Stability against breakup of a biexciton with hole mass 12 and electron mass 1

Four point charges move in continuous three-dimensional space, with H = Σ pᵢ²/2mᵢ + Σᵢ<ⱼ qᵢqⱼ/rᵢⱼ and ħ = 1. Particles 1 to 4 have charges +1, +1, −1, −1 and masses 12, 12, 1, 1. E is the bottom of the spectrum, at zero total momentum, with identical particles symmetric in space. Labels such as 13 name groups of particles. Is there a bound state, and by how much?

All bounds are rounded outwards (lower ones down, upper ones up), with T and the required −V rounded up. Percentages come from the printed numbers and, except the first trial function's, are rounded down.

By the HVZ theorem the continuum starts at the lowest breakup into two fragments. A trial energy proves binding only against lower bounds on those. A fragment with no attraction counts as 0, and a pair with attraction −g/r and ν = 1/mᵢ + 1/mⱼ has −g²/(2ν). Triples are bounded below by a verified local energy (Barta) or by their pairs. Upper bounds come from Gaussians or from their own breakups. Rounded outwards:
13, 14, 23, 24: g = 1, ν = 13/12, energy [−0.46154, −0.46153]
123, 124: [−0.51359, −0.51222], at least 10% below its pair 13
134, 234: [−0.48932, −0.48513], at least 5.1% below its pair 13

The breakups, up to symmetry, are:
fragments | their charges | energy
13 + 24 | 0, 0 | [−0.92308, −0.92306]
123 + 4 | +1, −1 | [−0.51359, −0.51222]
134 + 2 | −1, +1 | [−0.48932, −0.48513]
12 + 34 | +2, −2 | 0
The lowest is 13 + 24.

A first trial function is exp(−Σ aᵢⱼrᵢⱼ²), with a₁₃ = a₁₄ = a₂₃ = a₂₄ = 0.10 and the rest zero. Its kinetic energy is (3/2)Σaν ≈ (3/2)(4 × 0.10 × 13/12) ≈ 0.650. Each ⟨1/r⟩ is √(8/(πΩ)), where Ω is the pair's resistance in a network of conductances aᵢⱼ: Ω₁₂ = 10.00, Ω₁₃ = Ω₁₄ = Ω₂₃ = Ω₂₄ = 7.500, Ω₃₄ = 10.00. The potential energy is 0.5046 − 4 × 0.5827 + 0.5046 ≈ −1.322. The total, about −0.672, is 27% short of −0.92308.

Sums of such Gaussians, symmetrized and with every aᵢⱼ locally optimized as a random search adds terms, under a growing cap on their widths, give in ball arithmetic the upper bounds U. Margins are relative, and rounded down.
Gaussians | U | margin below −0.92308 | seconds
1 | −0.867 | −6.08% | 0.03
3 | −0.964 | 4.43% | 0.08
8 | −0.992 | 7.46% | 0.3
20 | −0.99915 | 8.24% | 0.9
60 | −0.99998 | 8.33% | 2.5
200 | −1.00002 | 8.33% | 13

U first passes −0.92308 with three Gaussians. The system is bound, by at least 0.0769. A separate comparison with the clamped-nuclei curve of H₂ gives E ≥ −1.0522, so the binding energy is at most 0.130.

In the last trial state (⟨1/r⟩ is rounded so as to raise the energy, and ⟨r⟩ is uncertified):
pairs | qᵢqⱼ | ⟨1/r⟩ | ⟨r⟩ | ⟨r⟩ of the pair alone
12 | +1 | 0.52984 | 2.17 | –
13, 14, 23, 24 | −1 | 0.74986 | 1.99 | 1.63
34 | +1 | 0.46958 | 2.74 | –
Its potential energy is thus V ≤ −2.0000, and its kinetic energy is found to be T ≤ 0.62929/m₁ + 0.62929/m₂ + 0.44758/m₃ + 0.44758/m₄. For other masses the same state, best dilated, gives E ≤ −V²/(4T). That proves binding if it's below each breakup whose fragments don't have opposite charges, since a 1/r tail binds any that do. For example:
change | T | E ≤ | those breakups ≥ | verdict
m₁ × 0.8 | 1.0132 | −0.9869 | −0.9144 (13 + 24) | bound
m₁ × 1.25 | 0.98956 | −1.0105 | −0.9303 (13 + 24) | bound
m₃ × 0.8 | 1.1120 | −0.8992 | −0.8366 (13 + 24) | bound
m₃ × 1.25 | 0.91053 | −1.0982 | −1.0276 (13 + 24) | bound
m₁ and m₂ × 0.8 | 1.0263 | −0.9743 | −0.9057 (13 + 24) | bound
m₁ and m₂ × 1.25 | 0.97907 | −1.0213 | −0.9375 (13 + 24) | bound
m₃ and m₄ × 0.8 | 1.2239 | −0.8170 | −0.7500 (13 + 24) | bound
m₃ and m₄ × 1.25 | 0.82101 | −1.2180 | −1.1321 (13 + 24) | bound
At the original masses it's enough that −V ≥ 1.9217 > √(4 × 1.0001 × 0.92308). The repulsions add up to at most 0.9995 and can only raise thresholds, so they could all be 7.8% stronger.

Suppose that only one level of the trial state's symmetry lay below ρ = −0.92308, which isn't proved. With the state's variance of 0.00837 and ρ − U ≥ 0.0769, Temple's inequality would give E ≥ −1.00002668 − 0.00837/0.0769 ≥ −1.109, no better than −1.0522. A further calculation, which weights the residual by the inverse kinetic energy (Lehmann and Goerisch), would give −1.0000520. Without the hypothesis, this shows only that some level lies between that value and ρ.